Cutting benzo[b]chrysene into fragments: lower bounds in the Hubbard model

The molecule is C₂₂H₁₄, with the SMILES c1ccc2cc3c(ccc4c5ccccc5ccc34)cc2c1. Its 22 carbons, numbered in that order, have one π orbital each, and the 26 bonds are 1–2–…–19, 20–21–22, 1–22, 4–21, 6–19, 7–20, 10–19 and 11–16. The Hamiltonian is H = −t Σ hᵢⱼ + U Σ nᵢ↑nᵢ↓, where hᵢⱼ = Σσ (c†ᵢσ cⱼσ + h.c.) hops along a bond. Here t = 1 and U = 4, so energies are in units of t.

We bound E₀, the lowest energy of this finite lattice model with 22 π electrons, using interacting pieces of at most six atoms.

Bounds are rounded outwards (lower ones down, upper ones up), unless marked “about”. Gaps and percentages come from the printed numbers.

From above, the best determinant found, which breaks spin symmetry with |n↑ − n↓| up to 0.78, gives −11.972 and a matrix-product state of bond dimension 300 gives E₀ ≤ −14.575, with a hopping energy of −25.0. For a lower bound, put xᵢ = nᵢ − 1 and qᵢ = xᵢ²/2. Since Σxᵢ = 0, the on-site terms equal 4Σqᵢ. If H is cut into pieces, E₀ is at least the sum of their lowest eigenvalues, each taken over all electron numbers N and spins S (Anderson's bound).

Start with the bonds. Each term is shared equally among those of the 26 pieces that contain it. Like pieces share a row.

piece | how many | N, S | energy ≥
−h₁₂ + 2(q₁ + q₂) | 8 | 2, 0 | −1.2361
−h₃₄ + 2q₃ + (4/3)q₄ | 12 | 2, 0 | −1.3334
−h₄,₂₁ + (4/3)(q₄ + q₂₁) | 6 | 2, 0 | −1.4416

So E₀ ≥ −8×1.2361 − 12×1.3334 − 6×1.4416 = −34.5392. The pieces' ground states disagree: ⟨q₄⟩ is 0.154 in {3, 4} but 0.171 in {4, 21} (the trial state has 0.135). Moving a little of a term to the piece where it contributes the higher energy raises the sum.

The next table tunes the shares, then adds a free-electron piece that spans the whole graph (its minimum is −Σ|one-electron levels|), and then lets overlapping pieces trade terms Sᵢ·Sⱼ, xᵢxⱼ and longer hops that cancel in the sum.

pieces | how many | atoms in each | equal | tuned | free piece | trades | gap/hopping energy | seconds
bonds | 26 | 2 | −34.54 | −34.47 | −25.78 | −25.78 | 45% | 5.7
stars (an atom and its neighbours) | 22 | 3–4 | −20.52 | −17.83 | −17.83 | −17.76 | 13% | 8.3
connected triples | 38 | 3 | −22.75 | −20.72 | −20.20 | −20.18 | 22% | 16
hexagons | 5 | 6 | −18.68 | −18.59 | −18.32 | −18.20 | 15% | 12
connected sets of four | 64 | 4 | −22.52 | −17.46 | −17.46 | −16.82 | 9.0% | 150
bonds with all their neighbours | 26 | 4–6 | −20.05 | −16.98 | −16.98 | −16.27 | 6.8% | 110

For the bonds with all their neighbours, the three steps remove 56%, 0% and 13% of the equal shares' gap. The stars end above the hexagons, although the latter have up to six atoms. Without the free piece, the tuned bonds do worse than simply dropping U, which gives about −30.84.

Here is a whole certificate on the hexagons, with the shares from the column “free piece” rounded. A piece's slack is its mean in the trial state less its bound.

piece | copies | N, S | energy ≥ | slack
−(h₁₂ + h₁,₂₂ + h₂₃) − 0.9(h₃₄ + h₂₁,₂₂) − 0.5h₄,₂₁ + 4(q₁ + q₂ + q₃ + q₂₂) + 2.3q₄ + 2.2q₂₁ | 1 | 6, 0 | −3.361 | 0.470
−0.8(h₄₅ + h₅₆) − 0.4h₄,₂₁ − 0.3h₆₇ − 0.9(h₇,₂₀ + h₂₀,₂₁) + 1.7(q₄ + q₇) + 4(q₅ + q₂₀) + 1.6q₆ + 1.8q₂₁ | 1 | 6, 0 | −2.796 | 0.617
−0.5h₆₇ − 0.6h₆,₁₉ − 0.9h₇₈ − h₈₉ − 0.8h₉,₁₀ − 0.4h₁₀,₁₉ + 2.4q₆ + 2.3q₇ + 4(q₈ + q₉) + 2.1q₁₀ + 1.9q₁₉ | 1 | 6, 0 | −2.650 | 0.781
−0.5(h₁₀,₁₁ + h₁₁,₁₆) − 0.3h₁₀,₁₉ − 0.9h₁₆,₁₇ − h₁₇,₁₈ − 0.8h₁₈,₁₉ + 1.9q₁₀ + 2.1(q₁₁ + q₁₆ + q₁₉) + 4(q₁₇ + q₁₈) | 1 | 6, 0 | −2.506 | 0.668
−0.8h₁₁,₁₂ − 0.3h₁₁,₁₆ − (h₁₂,₁₃ + h₁₃,₁₄ + h₁₄,₁₅) − 0.9h₁₅,₁₆ + 1.9(q₁₁ + q₁₆) + 4(q₁₂ + q₁₃ + q₁₄ + q₁₅) | 1 | 6, 0 | −3.163 | 0.369
−0.1(h₃₄ + h₄,₂₁ + h₇₈ + h₇,₂₀ + h₁₅,₁₆ + h₁₆,₁₇ + h₂₀,₂₁ + h₂₁,₂₂) − 0.2(h₄₅ + h₅₆ + h₆₇ + h₉,₁₀ + h₁₁,₁₂ + h₁₁,₁₆ + h₁₈,₁₉) − 0.4h₆,₁₉ − 0.5h₁₀,₁₁ − 0.3h₁₀,₁₉ | 1 | free | −3.907 | 0.903

So E₀ ≥ −3.361 − 2.796 − 2.650 − 2.506 − 3.163 − 3.907 = −18.383. The slacks add up to 3.808, which is this certificate's gap, and 24% of that lies in the free piece. The best entry in the table of all the cuts gives −16.27 ≤ E₀ ≤ −14.575.